Rydberg blockade on a king's graph with vacancies (38 atoms), at detuning Δ = 2

38 atoms sit on a square grid of spacing 1 (dots are empty):
  1  2  3  4  5  .  6
  .  7  8  9 10 11  .
 12 13  .  .  . 14 15
 16  . 17 18 19 20 21
  . 22 23  . 24 25 26
 27 28 29 30  . 31 32
 33 34  . 35 36 37 38
A radius of 1.6 blockades 89 pairs. No such pair may be doubly excited. In units of half the Rabi frequency, H = −Σ σˣᵢ − Δk on the allowed configurations, where k counts excited atoms and Δ = 2. Bound the lowest energy E₀.

Bounds, including those on Hψ/ψ, ⟨k⟩ and the cliques' levels, are rounded outwards (lower ones down, upper ones up). Widths come from the printed bounds.

Keeping the blockade only inside the cliques {1}, {2,3,7,8}, {4,5,9,10}, {6}, {11,14,15}, {12,13,16}, {17,22,23}, {18,19,24}, {20,21,25,26}, {27,28,33,34}, {29}, {30,35,36}, {31,32,37,38} enlarges the space, which can only lower the energy. Each clique is then a superatom whose drive grows as √size, with lowest level −(2 + √(4 + 4×4))/2 > −3.237, −(2 + √(4 + 4×3))/2 = −3 and −(2 + √(4 + 4×1))/2 > −2.415, so E₀ ≥ −5×3.237 − 5×3 − 3×2.415 = −38.43. Keeping it inside the larger parts {1…19} and {20…38}, with 2802 and 1347 states, certified diagonalization gives E₀ ≥ −20.337 − 16.301 = −36.638.

Off-diagonal elements are ≤ 0, so E₀ ≥ min Hψ/ψ for any ψ > 0 (Barta). The N(k) configurations with k excitations leave at most F(k) atoms free to be excited. Take ψ = 1ᵏ. Then Hψ/ψ (last column) is lowest for an excited set that leaves the most free:
k | N | F | −k − 2k − F ≥
0 | 1 | 38 | −38
1 | 38 | 36 | −39
2 | 614 | 33 | −39
3 | 5537 | 30 | −39
4 | 30,800 | 27 | −39
5 | 110,458 | 24 | −39
6 | 259,680 | 20 | −38
7 | 399,343 | 17 | −38
8 | 394,118 | 14 | −38
9 | 240,450 | 11 | −38
10 | 85,656 | 9 | −39
11 | 16,565 | 6 | −39
12 | 1531 | 2 | −38
13 | 40 | 0 | −39
So this ψ gives E₀ ≥ −39.00. From above, ψ = 1.5ᵏ weights the rows by N×2.25ᵏ, mostly k = 6 (2.8%), k = 7 (9.7%), k = 8 (21.4%), k = 9 (29.4%), k = 10 (23.6%), k = 11 (10.3%) and k = 12 (2.1%). The unrounded weights give ⟨k⟩ ≥ 8.994, so E₀ ≤ −(2 + 2/1.5)⟨k⟩ ≤ −29.98.

Now let ψ be any function of k. Barta gives E₀ ≥ −38.49 if every ratio r(k) = ψ(k+1)/ψ(k) has F(k)r(k) ≤ 38.49 − 2k − k/r(k−1). Rounding each down:
  r(0) = 38.49/38 → 1.012
  r(1) = (38.49 − 2 − 1/1.012)/36 → 0.986
  r(2) = (38.49 − 4 − 2/0.986)/33 → 0.983
  r(3) = (38.49 − 6 − 3/0.983)/30 → 0.981
  r(4) = (38.49 − 8 − 4/0.981)/27 → 0.978
  r(5) = (38.49 − 10 − 5/0.978)/24 → 0.974
  r(6) = (38.49 − 12 − 6/0.974)/20 → 1.016
  r(7) = (38.49 − 14 − 7/1.016)/17 → 1.035
  r(8) = (38.49 − 16 − 8/1.035)/14 → 1.054
  r(9) = (38.49 − 18 − 9/1.054)/11 → 1.086
  r(10) = (38.49 − 20 − 10/1.086)/9 → 1.031
  r(11) = (38.49 − 22 − 11/1.031)/6 → 0.97
  r(12) = (38.49 − 24 − 12/0.97)/2 → 1.059
and finally 38.49 − 26 − 13/1.059 ≈ 0.21 ≥ 0. This is a tridiagonal eigenproblem with squared off-diagonals (k+1)F(k) = 38, 72, 99, 120, 135, 144, 140, 136, 126, 110, 99, 72, 26. Rayleigh's upper bound replaces F(k) by its mean (k+1)N(k+1)/N(k), giving 38, 64.6, 81.2, 89.0, 89.7, 84.6, 75.4, 63.2, 49.4, 35.6, 23.4, 13.3, 4.42.

Barta's and Rayleigh's bounds, each optimized separately, with parameters counted after symmetry and widths relative to the 4.17 that driving provably gains below −26:
  ψ(k), from the two tridiagonal eigenvalues (13 parameters): [−38.49, −30.17], 200%
The larger parts do better from below, and narrow that to [−36.638, −30.17], 155%.

Elsewhere ψ(k) gives [−8.36, −7.48] at Δ = −4, [−22.15, −17.25] at Δ = 0 and [−261.34, −260.22] at Δ = 20. For large Δ the ends approach −13Δ − 26/Δ and −13Δ − 4.42/Δ.